A lower bound on the ¹S energy of Cr²⁰⁺ from three moments of the distance between electrons

In Cr²⁰⁺, N = 4 electrons move around a fixed nucleus of charge Z = 24. In atomic units their nonrelativistic Hamiltonian is H = Σ h_i + Σ 1/r_ij, with h = −½∇² − Z/r and the second sum over the 6 pairs. We bound E, the lowest energy with total spin S = 0, orbital angular momentum L = 0 and even parity, in the continuum and not just in a basis set. H conserves those and the z components of S and L, so we fix them all. States and levels of H always mean those of this sector. Working is shown rounded, but the final bounds have been verified in interval arithmetic from the exact integrals. Bounds on E are rounded outwards, and the windows between them come from the printed numbers. Some other working uses unrounded values, so its last digits may not match, and a number printed as zero may only be small.

Shells and pairs
The levels of h are −Z²/2n², which is −288 for the K shell (1s) and −72 for the L shell (2s and 2p). Call everything orthogonal to them external, or X. There h ≥ −Z²/18 = −32.00. The lowest occupation of the shells is K²L², with a one-electron energy of −(5/4)Z² = −720. It has two ¹S terms, from the configurations A = 1s² 2s² and B = 1s² 2p².

The mean of any function of r₁₂ in a pair state is a combination of the direct and exchange radial integrals F^k and G^k of its k-th Legendre component. For Z = 1 these are:
integral | r₁₂ | 1/r₁₂ | 1/r₁₂²
F⁰(1s,1s) | 35/16 | 5/8 | 2/3
F⁰(1s,2s) | 1007/162 | 17/81 | 0.09007
G⁰(1s,2s) | −896/19683 | 16/729 | 512/10935
F⁰(1s,2p) | 2549/486 | 59/243 | 0.08833
G¹(1s,2p) | −896/2187 | 112/2187 | 256/3645
F⁰(2s,2s) | 2167/256 | 77/512 | 4/105
G¹(2s,2p) | −837/256 | 45/512 | 3/56
F⁰(2p,2p) | 1815/256 | 93/512 | 11/210
F²(2p,2p) | −165/256 | 45/512 | 2/21

They scale as 1/Z, Z and Z². Here are the pair states at Z = 24, with the mean number of pairs that the ¹S terms have in each.
pair | number in A | number in B | integrals | ⟨r₁₂⟩ | ⟨1/r₁₂⟩ | ⟨1/r₁₂²⟩
1s² ¹S | 1 | 1 | F⁰ | 0.09115 | 15.00 | 384.0
1s2s ¹S | 1 | 0 | F⁰ + G⁰ | 0.2571 | 5.564 | 78.85
1s2s ³S | 3 | 0 | F⁰ − G⁰ | 0.2609 | 4.510 | 24.91
1s2p ¹P° | 0 | 1 | F⁰ + (1/3)G¹ | 0.2128 | 6.237 | 64.36
1s2p ³P° | 0 | 3 | F⁰ − (1/3)G¹ | 0.2242 | 5.417 | 37.39
2s² ¹S | 1 | 0 | F⁰ | 0.3527 | 3.609 | 21.94
2p² ¹S | 0 | 1 | F⁰ + (2/5)F² | 0.2847 | 5.203 | 52.11
The pairs 2s² ¹S and 2p² ¹S have the same symmetry. The element between them, −G¹(2s,2p)/√3, is 0.07865 for r₁₂, −1.218 for 1/r₁₂ and −17.82 for 1/r₁₂². That is all that connects A and B.

The upper bound
Summed over the pairs, the repulsion is 15.00 + 5.564 + 3·4.510 + 3.609 = 37.70 in A, likewise 42.69 in B, and −1.22 between them. The lower eigenvalue of that matrix is 37.42, so the hydrogenic state has the energy −682.58. With Z − q in place of Z in its orbitals, it has −(5/4)(Z² − q²) + 1.559(Z − q). That is least at q = 0.624, and gives E ≤ −683.06. Hydrogenic orbitals with the separate charges 23.7 for 1s and 22.8 for 2s, made orthogonal in order of n, give E ≤ −683.01 from A alone, which is no better.

A first lower bound
Bazley's inequality says that 1/r₁₂ ≥ Π(Π r₁₂ Π)⁻¹Π for any projector Π on pair states. For each pair we may choose Π according to where the other electrons are, since that commutes with everything that acts on the pair. Take Π to project on the KK, KL or LL pair states, whichever makes the number of K electrons 2. The resulting Hamiltonian conserves the occupation of the shells. With two K electrons, each pair within the K and L shells keeps a repulsion of 1/⟨r₁₂⟩. The exception is 2s² ¹S with 2p² ¹S, whose 2 × 2 matrix has to be inverted. That gives them 3.021 and 3.744, with −0.8348 between them. All other pairs keep nothing.

In K²L² the repulsion kept is 10.97 + 3.889 + 3·3.833 + 3.021 = 29.38 in A, likewise 32.79 in B, and −0.83 between them. The lower eigenvalue of that matrix is 29.19, which gives an energy of −690.81. In K²LX, the K and L electrons must have spin 1/2. Of such terms, 1s² 2s ²S keeps the least repulsion, 10.97 + (1/2)·3.889 + (3/2)·3.833 = 18.67. In the same way, each other occupation that occurs in the sector has a floor under its energy.
occupation | one-electron energy ≥ | lowest term | repulsion kept | floor
K²LX | −680.00 | 1s² 2s ²S | 18.67 | −661.33
K²X² | −640.00 | 1s² ¹S | 10.97 | −629.03
KL³ | −504.00 | – | 0 | −504.00
KL²X | −464.00 | – | 0 | −464.00
KLX² | −424.00 | – | 0 | −424.00
L⁴ | −288.00 | – | 0 | −288.00
L³X | −248.00 | – | 0 | −248.00
L²X² | −208.00 | – | 0 | −208.00
Of the remaining occupations that symmetry doesn't rule out, KX³ has the lowest floor, −384.00.
Every floor is higher, so E ≥ −690.82.

Spending the spare energy
The other occupations have energy to spare, and we can trade it for more repulsion in the lowest one. Write V = 1/r₁₂, W = Π(Π r₁₂ Π)⁻¹Π and Q = 1 − Π. Bazley's inequality loses Δ = ΠVΠ − W. For any operator Y, expanding (1 − r₁₂Y)†V(1 − r₁₂Y) ≥ 0 gives V ≥ Y + Y† − Y†r₁₂Y. With Y = (1 − τ)W + τVΠ, that is V ≥ ΠVΠ − (1 − τ)²Δ + τ(QVΠ + ΠVQ). The last term takes the pair out of Π, and we remove it by completing a square with any κ > 0:
V ≥ ΠVΠ − (1 − τ)²Δ − τ²σ²/κ − κQ, where σ² = ΠV²Π − (ΠVΠ)².
The best τ is Δκ/(Δκ + σ²), which recovers τΔ. In return, a pair that is outside Π now attracts with strength κ. We use this only where the other electrons' shells are those of K²L² less a pair in Π, with its own κ and τ for KK, KL and LL pairs, and keep Bazley's inequality elsewhere.

For example, 1s2s ³S has Δ = 4.510 − 1/0.2609 = 0.677 and σ² = 24.91 − 4.510² = 4.57. For small κ a class of pairs recovers about κΔ²/σ². Summed over the pairs:
pairs | Δ | σ² | Δ²/σ² in A
KK | 4.03 | 159 | 0.10
KL | 3.71 in A, 4.41 in B | 61.6 in A, 49.6 in B | 0.22
LL | 0.588 in A, 1.46 in B, −0.383 between | 7.43 in A, 23.6 in B, −7.08 between | 0.047

Each other occupation pays for every pair whose removal leaves the same shells as removing a pair from K²L². Its spare energy, the height of its floor above −690.81, has to cover both that payment and the gain in the bound.
occupation | spare energy | payment
K²LX | 29.48 | 2κ_KL + κ_LL
K²X² | 61.78 | κ_LL
KL³ | 186.8 | 3κ_KK + 3κ_KL
KL²X | 226.8 | κ_KK + 2κ_KL
KLX² | 266.8 | κ_KL
L⁴ | 402.8 | 6κ_KK
L³X | 442.8 | 3κ_KK
L²X² | 482.8 | κ_KK

The occupation with the least to spare for each payment is K²LX. A unit of its spare energy buys at first 0.22/2 = 0.11 from KL pairs or 0.047 from LL pairs. It pays nothing for KK pairs, so only the other occupations limit κ_KK. We optimize the prices in several forms, to two digits, and note which occupation has the least left over.
form | κ_KK | κ_KL | κ_LL | least left over | gain
all equal | 9 | 9 | 9 | K²LX | 2.28
only KK pairs | 61 | 0 | 0 | KL³ | 2.45
only KK and KL pairs | 49 | 12 | 0 | KL³ | 3.81
only KK and LL pairs | 61 | 0 | 26 | K²LX | 2.77
all free | 49 | 11 | 2.4 | K²LX | 3.82

The proof
KK pairs: σ²/κ is 159/49 = 3.24, so take τ = 0.55 ≈ 4.03/(4.03 + 3.24). The loss is 0.45²·4.03 + 0.55²·3.24 = 1.80.
KL pairs: σ²/κ is 61.6/11 = 5.60, so take τ = 0.40 ≈ 3.71/(3.71 + 5.60). The loss is 0.60²·3.71 + 0.40²·5.60 = 2.23 in A, 2.31 in B.
LL pairs: σ²/κ is 7.43/2.4 = 3.10, so take τ = 0.16 ≈ 0.588/(0.588 + 3.10). The loss is 0.84²·0.588 + 0.16²·3.10 = 0.494 in A, 1.28 in B, −0.346 between.
So K²L² keeps a repulsion of 33.18 in A, 37.30 in B and −0.87 between them, with the lower eigenvalue 33.01, for an energy of −686.99. After paying, the lowest other floors are −661.33 − 2·11 − 2.4 = −685.73 for K²LX, −504.00 − 3·49 − 3·11 = −684.00 for KL³ and −629.03 − 2.4 = −631.43 for K²X².

Result
−687.00 ≤ E ≤ −683.06. The window of 3.94 is 11% of the hydrogenic state's repulsion, where Bazley's inequality alone left 7.76.